A Delsarte–Yudin test of the axes through an eigenspace embedding of the polar graph of O⁻(8, 2) as a ground state of 1/r² on ℝP⁸³

N = 119 undirected axes in ℝ⁸⁴ act as classical particles. Two at an angle θ have the distance r = sin θ. The energy E sums 1/r² over all 7021 pairs, and E₀ is its minimum. The candidate is the axes through the vertices of the polar graph of O⁻(8, 2), which is distance-regular with intersection array {54, 32; 1, 27}, projected on the eigenspace 3 of its adjacency matrix and normalized.

Bounds are rounded outwards (lower ones down, upper ones up). Unlike other decimals, differences from a bound (also as percentages) use its printed value.

A vertex has 54, 64 others at graph distances 1, 2. The eigenvalue equation for the inner products t_i at distance i reads 54t₁ = 3, 1 + 21t₁ + 32t₂ = 3t₁, so they are 1/18, −1/16. Their squares sum to 17/12 over all vertices, which confirms the dimension 119/(17/12) = 84. For axes these inner products are squared.

With t = cos²θ, a pair has f(t) = 1/(1 − t). The zonal polynomials of ℝP⁸³ are P₁ = (84t − 1)/83, P₂ = (7568t² − 516t + 3)/7055, P₃ = (48576t³ − 7920t² + 264t − 1)/40919, … Decimals are calculated from unrounded values, and then rounded.
t | partners n | f | P₁ | P₂ | P₃
1/324 | 54 | 324/323 | −20/2241 | 571/2722815 | −6.3345×10⁻⁶
1/256 | 64 | 256/255 | −43/5312 | 53/339968 | −2.1189×10⁻⁶
So E/N = ½ Σ n f = 286868/4845. The candidate's structure factors S_k = 1 + Σ n P_k are S₁ = 0, S₂ = 1.0213, S₃ = 0.99952, so it's a 1-design. Any configuration's S_k are sums of squares, and for h = Σ c_k P_k,
2E/N = 119c₀ − h(1) + Σ n (f − h) + Σ_(k≥1) c_k S_k.
A bound needs h ≤ f and c₁, c₂, … ≥ 0.

Interpolating f at its own 1/324, 1/324, 1/256, 1/256 gives Newton coefficients 324/323, 104976/104329, 1.0101474239, 1.01410878635, and h = 1.012343944 + 1.06115394691 P₁ + 1.08628165027 P₂ + 0.854255546537 P₃. It proves E₀/N ≥ 58.2274, and misses the candidate by (c₂S₂ + c₃S₃)/2 ≈ 0.982.

With S₁ = 0 the 118 partners have the mean t = 5/1416, so Jensen's inequality suggests a tangent nearby. At t = 1/283, f = 283/282 and f′ = 80089/79524, so the tangent is h = 1.01197676772 + 0.995115430861 P₁. The slack f − h = (80089/79524)(t − 1/283)²/(1 − t) is nonnegative on [0, 1). Hence E₀/N ≥ (119c₀ − h(1))/2 ≈ (119 × 1.01197676772 − 283/141)/2, and
59.20907158 ≤ E₀/N ≤ 59.20908153.

These bounds differ by 9.95×10⁻⁶, which is 0.0019% of the 0.519 saved over random positions. Of the slack, 54.8% comes from t = 1/324 and 45.2% from t = 1/256.